Density-matrix bounds for BiS as its bond stretches, (7e, 6o)

The bond length is set to r = 2, 2.32, 2.8, 3.4, 3.9, 4.6 and 5.8 Å. At each point H is the Coulomb Hamiltonian of 7 electrons in the 6 natural orbitals of a ²B₂ CASSCF/def2-SVP (core potential on Bi) solution, with 16 inner orbitals (9 a₁, 1 a₂, 3 b₁, 3 b₂) kept full. This finite model is defined by its integrals in double precision, and its lower bounds say nothing about the continuum.

Orbitals at 2.32 Å (C2v labels; main atomic weights):
1 (b₂): π; S 3p 78%, Bi 6p 21%
2 (a₁): σ; S 3p 60%, Bi 6p 37%
3 (b₁): π; S 3p 66%, Bi 6p 33%
4 (b₂): π*; Bi 6p 78%, S 3p 21%
5 (b₁): π*; Bi 6p 65%, S 3p 34%
6 (a₁): σ*; Bi 6p 53%, S 3p 31%

E(r) is H's lowest doublet eigenvalue, in millihartree (mEh) from −610.953 hartree. The correlation energy will mean its depth below Φ, the high-spin determinant of these orbitals with most weight in that state. How do the lower bounds hold up along this path, and what do they prove about its shape?

Energy bounds are rounded outwards (lower ones down, upper ones up). The gaps and percentages that follow come from the printed numbers, and are rounded up where marked ≤.

⟨H⟩ is linear in the one- and two-electron density matrices (the moments), so its minimum under conditions that every state obeys is a lower bound, here certified in interval arithmetic. The minimizing moments are called the optimum. With annihilators a, occupations n = a†a and their total N, ⟨B†B⟩ ≥ 0 for any linear combination B of monomials aa (D), a†a† (Q) or a†a (G). For aaa (T1) or a†aa (T2), the three-electron terms cancel in ⟨B†B + BB†⟩ ≥ 0. With S_z = S = 1/2, the sum rules are ⟨X(N↑ − 4)⟩ = ⟨X(N↓ − 3)⟩ = ⟨XS₊⟩ = 0 for X = 1 or a†a.

Full CI gives the trial state Ψ (²B₂), which is numerically exact, so the gaps below are the lower bounds' own slack.
r | natural occupations | weight of Φ | correlation energy | E ≤
2 Å | 1.98 1.98 1.94 1.02 0.06 0.02 | 0.95 | 45.7 | 8.882
2.32 Å | 1.97 1.96 1.87 1.03 0.13 0.05 | 0.90 | 66.3 | −66.781
2.8 Å | 1.97 1.89 1.59 1.03 0.41 0.11 | 0.70 | 107 | −44.732
3.4 Å | 2.00 1.60 1.18 1.00 0.82 0.40 | 0.36 | 177 | −10.679
3.9 Å | 2.00 1.33 1.07 1.00 0.93 0.67 | 0.22 | 237 | −1.244
4.6 Å | 2.00 1.13 1.02 1.00 0.98 0.87 | 0.16 | 297 | 1.868
5.8 Å | 2.00 1.02 1.00 1.00 1.00 0.98 | 0.13 | 349 | 2.606
At 3.4 Å, 3.9 Å, 4.6 Å and 5.8 Å, Φ is a poor reference. It may lie well above the Hartree–Fock determinant, which would make the relative gaps there look smaller.

Lower bounds, with each gap as a share of the correlation energy:
r | DQ | DQG | DQG+T1 | DQG+T1+T2
2 Å | −162.4 (375%) | 7.274 (3.5%) | 7.855 (2.2%) | 8.759 (0.27%)
2.32 Å | −332 (400%) | −70.19 (5.1%) | −69.09 (3.5%) | −67.184 (0.61%)
2.8 Å | −468 (396%) | −52.96 (7.7%) | −49.68 (4.6%) | −46.176 (1.3%)
3.4 Å | −598 (332%) | −17.03 (3.6%) | −13.90 (1.8%) | −11.612 (0.53%)
3.9 Å | −668 (281%) | −3.75 (1.1%) | −1.880 (0.27%) | −1.411 (0.070%)
4.6 Å | −735 (248%) | 1.426 (0.15%) | 1.838 (0.010%) | 1.861 (0.0024%)
5.8 Å | −810 (233%) | 2.592 (0.0040%) | 2.605 (≤ 0.00029%) | 2.605 (≤ 0.00029%)
mean seconds | 0.06 | 0.1 | 0.2 | 1.1

Next is the DQG optimum, uncertified. An eigenvalue is the least value of a condition's mean square over B with coefficients of norm 1 (– if above −10⁻⁵). At 2.8 Å, 3.4 Å and 3.9 Å another doublet is so close that the optimum may resemble a mixture of states.
r | DQG gap | largest difference from Ψ's occupations | T1 eigenvalue | T2 eigenvalue | gap closed by T1
2 Å | 1.608 | 0.0076 | −0.0027 | −0.0036 | 36%
2.32 Å | 3.409 | 0.025 | −0.0064 | −0.0097 | 32%
2.8 Å | 8.228 | 0.17 | −0.023 | −0.030 | 40%
3.4 Å | 6.351 | 0.26 | −0.037 | −0.055 | 49%
3.9 Å | 2.506 | 0.069 | −0.039 | −0.081 | 75%
4.6 Å | 0.442 | 0.033 | −0.080 | −0.14 | 93%
5.8 Å | 0.014 | 0.0053 | −0.13 | −0.20 | 93%

At 2.32 Å, Ψ has the leading weights |222100⟩ 0.898, |220120⟩ 0.039, |121210⟩ 0.018 (digits are occupations of that point's natural orbitals, in order). The DQG optimum violates T1, for example on orbitals 3 [π] and 5 [π*]. For B = a₅↓a₅↑a₃↓ (braces are anticommutators), {B†, B} = n₃↓n₅↑n₅↓ + (1−n₃↓)(1−n₅↑)(1−n₅↓) = 1 − n₃↓ − n₅↑ − n₅↓ + n₃↓n₅↑ + n₃↓n₅↓ + n₅↑n₅↓ has the mean 0.001 in Ψ, but −0.004 in that optimum. Alone, this inequality gives E ≥ −70.16, closing 0.9% of the gap.

That optimum also violates T2, for example on orbitals 2 [σ], 5 [π*] and 6 [σ*]. For B = a†₅↓a₆↑a₂↑, {B†, B} = n₂↑(1−n₅↓)n₆↑ + (1−n₂↑)n₅↓(1−n₆↑) = n₅↓ − n₂↑n₅↓ + n₂↑n₆↑ − n₅↓n₆↑ has the mean 0.001 in Ψ, but −0.002 in that optimum. Alone, this inequality gives E ≥ −70.17, closing 0.6% of the gap.

At 2.8 Å, where the DQG gap is largest in mEh, Ψ has the leading weights |222100⟩ 0.700, |220120⟩ 0.130, |221110⟩ 0.069. The DQG optimum violates T1, for example on orbitals 1 [S 3pπ] and 4 [Bi 6pπ]. For B = a₄↓a₄↑a₁↓, {B†, B} = n₁↓n₄↑n₄↓ + (1−n₁↓)(1−n₄↑)(1−n₄↓) = 1 − n₁↓ − n₄↑ − n₄↓ + n₁↓n₄↑ + n₁↓n₄↓ + n₄↑n₄↓ has the mean 0.004 in Ψ, but −0.018 in that optimum. Alone, this inequality gives E ≥ −52.66, closing 3.6% of the gap.

That optimum also violates T2, for example on orbitals 3 [π], 4 [Bi 6pπ] and 5 [π*]. For B = a†₄↑a₅↓a₃↓, {B†, B} = n₃↓(1−n₄↑)n₅↓ + (1−n₃↓)n₄↑(1−n₅↓) = n₄↑ − n₃↓n₄↑ + n₃↓n₅↓ − n₄↑n₅↓ has the mean 0.009 in Ψ, but −0.021 in that optimum. Alone, this inequality gives E ≥ −52.77, closing 2.3% of the gap.

One point's lower bound and another's upper bound enclose E(5.8 Å) − E(2.32 Å), which the trial energies put at 69.387.
conditions | at least | at most | width over that
DQG | 2.592 − (−66.781) = 69.373 | 2.606 − (−70.19) = 72.796 | 4.9%
DQG+T1 | 2.605 − (−66.781) = 69.386 | 2.606 − (−69.09) = 71.696 | 3.3%
DQG+T1+T2 | 2.605 − (−66.781) = 69.386 | 2.606 − (−67.184) = 69.79 | 0.58%
DQG proves that 2.32 Å is the lowest of these points in this orbital space, whereas DQ cannot rule out 2 Å, 2.8 Å, 3.4 Å, 3.9 Å, 4.6 Å or 5.8 Å.